Proving the ground-state spin of a ligand-bridged pair of ions of spin 1 and 3/2, with a hole as the crystal field varies

The cluster has six orbitals and six electrons, with model parameters in eV:
- ion A: orbitals d₁ and d₂ at ε = −3.8; U = 4, J = 0.6
- ligand L: orbital p at ε = 0; no interaction
- ion B: orbitals d₁, d₂ and d₃ at ε = −6.6; U = 4, J = 0.6
Each atom has Σ εᵢnᵢ + U Σ nᵢ↑nᵢ↓, plus Kanamori's (U − 5J/2)nᵢnⱼ − 2J Sᵢ·Sⱼ + J(c†ᵢ↑c†ᵢ↓cⱼ↓cⱼ↑ + h.c.) for each pair of its orbitals. The hopping −t Σσ (c†ᵢσ cⱼσ + h.c.) has t = 1.2 for A(d₁)–L(p) and B(d₁)–L(p).

Let H(λ) be this Hamiltonian with λ eV added to the levels of A(d₂) and B(d₂). E(S) is the finite model's lowest energy with six electrons and total spin S. Which spin is lowest at each point of 1 ≤ λ ≤ 3?

Lower bounds are rounded down (after a tiny safety margin that can shift even round values), intervals where the spin is proved are rounded inwards, and those that contain a crossing outwards. Percentages come from the printed intervals.

Values on a grid prove nothing in between, but each E is a minimum of functions linear in λ, and so is concave. It therefore lies above the chord through any two lower bounds, between their points, and below the straight line ⟨H(λ)⟩ of any one trial state, whose slope is that state's occupation of the raised orbitals. The lower bounds below come from verified Cholesky factorizations (the numbers of multiplets are 175 for S = 0, 189 for S = 1 and 35 for S = 2; 0.3 s in all), and the lines from the lowest state at each point, rounded upwards.

λ | E(0) ≥ | line above E(0) | E(1) ≥ | line above E(1) | E(2) ≥ | line above E(2) | other spins ≥
1 | −17.9930 | −19.9929 + 2.0001λ | −18.4355 | −20.4354 + 2.0001λ | −18.6093 | −20.6092 + 2.0001λ | −16.6001
1.5 | −17.0387 | −17.1993 + 0.1072λ | −17.4864 | −19.0369 + 1.0338λ | −17.6093 | −20.6092 + 2.0001λ | −15.6001
2 | −16.9971 | −17.126 + 0.0645λ | −16.9732 | −19.0142 + 1.0206λ | −16.6093 | −20.6092 + 2.0001λ | −14.6001
3 | −16.9526 | −17.0446 + 0.0308λ | −16.2837 | −16.3654 + 0.0273λ | −15.3156 | −18.3311 + 1.0052λ | −12.6001

The lines above E(0) from λ = 2 and 3 meet at λ ≈ 2.4154, at a height of −16.9702. The nearest rival chord, under E(1), is at −16.6868 there and clears both ends too, so S = 0 on that whole interval. Between λ = 1.5 and 2, the chord under E(1) minus the line −20.6092 + 2.0001λ above E(2) goes from 0.12265 to −0.3642, which gives S = 2 from 1.5 up to 1.6259. Between λ = 2 and 1.5, the chord under E(1) minus the line −17.126 + 0.0645λ above E(0) goes from 0.0238 to −0.45715, which gives S = 0 from 2 down to 1.9753. The points were chosen one at a time, each near the middle of a long stretch that was still open. Using every interval's chords and the lines from its two ends, they decide this much:

point added | proved | share of the range left open
1 and 3 | S = 2 on (1, 1.18); S = 0 on (2.37, 3) | 60%
2 | S = 2 on (1, 1.32); S = 0 on (1.99, 3) | 34%
1.5 | S = 2 on (1, 1.6259); S = 1 on (1.6275, 1.9742); S = 0 on (1.9753, 3) | 0.14%

The quintet and the triplet cross somewhere in 1.6259 ≤ λ ≤ 1.6275. At λ = 1.5 their lines' slopes are 2.0001 and 1.0338, so raising λ favours the triplet. The triplet and the singlet cross somewhere in 1.9742 ≤ λ ≤ 1.9753. At λ = 2 their lines' slopes are 1.0206 and 0.0645, so raising λ favours the singlet.